A local energy with a node for a three-term power-law potential in three dimensions

(a) A particle in three dimensions has H = −∇² + V with V = 4r⁴ + 9r² − 4/r (ħ²/2m = 1). E₀ < E₁ < … are its levels among radial states. Bound the excited level E₁.
(b) As in (a), with V = 9r⁴ + 9r² − 4/r.

Bounds are rounded outwards (lower ones down, upper ones up). Gaps and percentages come from the rounded numbers as printed.

(a) Here ∇²ψ = ψ″ + 2ψ′/r, with weight r².

Let ξ = P exp(−∫W dr) have one node. States that vanish at ξ's node form a subspace of codimension one, on which Barta's argument works on each side, so E₁ ≥ inf U with U = Hξ/ξ = V + div W − W² + (2WP′ − ∇²P)/P and div W = W′ + 2W/r. W is chosen to cancel the pole, and primes mean d/dr.

Take P = r − 1/2 and W = 4r. Then
  2WP′ − ∇²P = 8r − 2/r = (8 + 4/r)(r − 1/2)
  V + div W − W² = 4r⁴ − 7r² + 12 − 4/r
  U = 4r⁴ − 7r² + 20
  U − 271/16 = 4r⁴ − 7r² + 49/16 = 4(r² − 7/8)² ≥ 0
so E₁ ≥ 271/16 > 16.9.

Upper bound. The eigenvalues of H on any two-dimensional subspace, its Ritz values, lie above E₀ and E₁ in turn. Take φ = r e^(−5r) and the orthogonal χ = (r − 1/2)φ. Matrix elements are taken as (g, Hh) = ∫(g′h′ + Vgh). Averaging over the normalized φ², ⟨rⁿ⁺¹⟩/⟨rⁿ⟩ = (n + 5)/10, so ⟨1/r²⟩ = 25/3, ⟨1/r⟩ = 5/2, ⟨r⟩ = 1/2, ⟨r²⟩ = 3/10, ⟨r³⟩ = 21/100, ⟨r⁴⟩ = 21/125, ⟨r⁵⟩ = 189/1250 and ⟨r⁶⟩ = 189/1250. Then
  (φ, Hφ) = ⟨4r⁴ + 9r² + 25 − 14/r + 1/r²⟩ = 84/125 + 27/10 + 25 − 35 + 25/3 = 1279/750
  (φ, Hχ) = ⟨4r⁵ − 2r⁴ + 9r³ − 9r²/2 + 25r − 63/2 + 9/r − 1/(2r²)⟩ = 378/625 − 42/125 + 189/100 − 27/20 + 25/2 − 63/2 + 45/2 − 25/6 = 533/3750
  (χ, Hχ) = ⟨4r⁶ − 4r⁵ + 10r⁴ − 9r³ + 109r²/4 − 49r + 117/4 − 11/(2r) + 1/(4r²)⟩ = 378/625 − 378/625 + 42/25 − 189/100 + 327/40 − 49/2 + 117/4 − 55/4 + 25/12 = 629/600
  ‖χ‖² = ⟨r² − r + 1/4⟩ = 3/10 − 1/2 + 1/4 = 1/20
The Ritz values solve (E − 1279/750)(E − 629/30) = 284089/703125, so E₀ ≤ 1417/125 − √((7223/750)² + 284089/703125) < 1.7 and E₁ ≤ 1417/125 + √((7223/750)² + 284089/703125) < 21.0.

So 16.9 ≤ E₁ ≤ 21.0, a gap of 23% of the spacing E₁ − E₀ (17.9). Numerically (uncertified) E₁ ≈ 18.10. On the same scale the lower bound misses it by 6.7%, and the upper by 16%.

(b) Take P = r − 12/25 and W = 625r/144. Then
  2WP′ − ∇²P = 625r/72 − 2/r = (625/72 + 25/(6r))(r − 12/25)
  V + div W − W² = 9r⁴ − 204001r²/20736 + 625/48 − 4/r
  U = 9r⁴ − 204001r²/20736 + 3125/144 + 1/(6r)
  r(U − 115/6) = 9r⁵ − 204001r³/20736 + 365r/144 + 1/6 = (r − 3/4)²(9r³ + 27r²/2 + 143r/27 + 8/27) + 1103r³/20736 + 47r²/864 ≥ 0
so E₁ ≥ 115/6 > 19.1.

Upper bound. Take φ = r e^(−5r) and the orthogonal χ = (r − 1/2)φ. Averaging over the normalized φ², ⟨rⁿ⁺¹⟩/⟨rⁿ⟩ = (n + 5)/10, so ⟨1/r²⟩ = 25/3, ⟨1/r⟩ = 5/2, ⟨r⟩ = 1/2, ⟨r²⟩ = 3/10, ⟨r³⟩ = 21/100, ⟨r⁴⟩ = 21/125, ⟨r⁵⟩ = 189/1250 and ⟨r⁶⟩ = 189/1250. Then
  (φ, Hφ) = ⟨9r⁴ + 9r² + 25 − 14/r + 1/r²⟩ = 189/125 + 27/10 + 25 − 35 + 25/3 = 1909/750
  (φ, Hχ) = ⟨9r⁵ − 9r⁴/2 + 9r³ − 9r²/2 + 25r − 63/2 + 9/r − 1/(2r²)⟩ = 1701/1250 − 189/250 + 189/100 − 27/20 + 25/2 − 63/2 + 45/2 − 25/6 = 1793/3750
  (χ, Hχ) = ⟨9r⁶ − 9r⁵ + 45r⁴/4 − 9r³ + 109r²/4 − 49r + 117/4 − 11/(2r) + 1/(4r²)⟩ = 1701/1250 − 1701/1250 + 189/100 − 189/100 + 327/40 − 49/2 + 117/4 − 55/4 + 25/12 = 151/120
  ‖χ‖² = ⟨r² − r + 1/4⟩ = 3/10 − 1/2 + 1/4 = 1/20
The Ritz values solve (E − 1909/750)(E − 151/6) = 3214849/703125, so E₀ ≤ 1732/125 − √((8483/750)² + 3214849/703125) < 2.4 and E₁ ≤ 1732/125 + √((8483/750)² + 3214849/703125) < 25.4.

So 19.1 ≤ E₁ ≤ 25.4, a gap of 30% of the spacing E₁ − E₀ (20.7). Numerically (uncertified) E₁ ≈ 21.39. On the same scale the lower bound misses it by 11%, and the upper by 19%.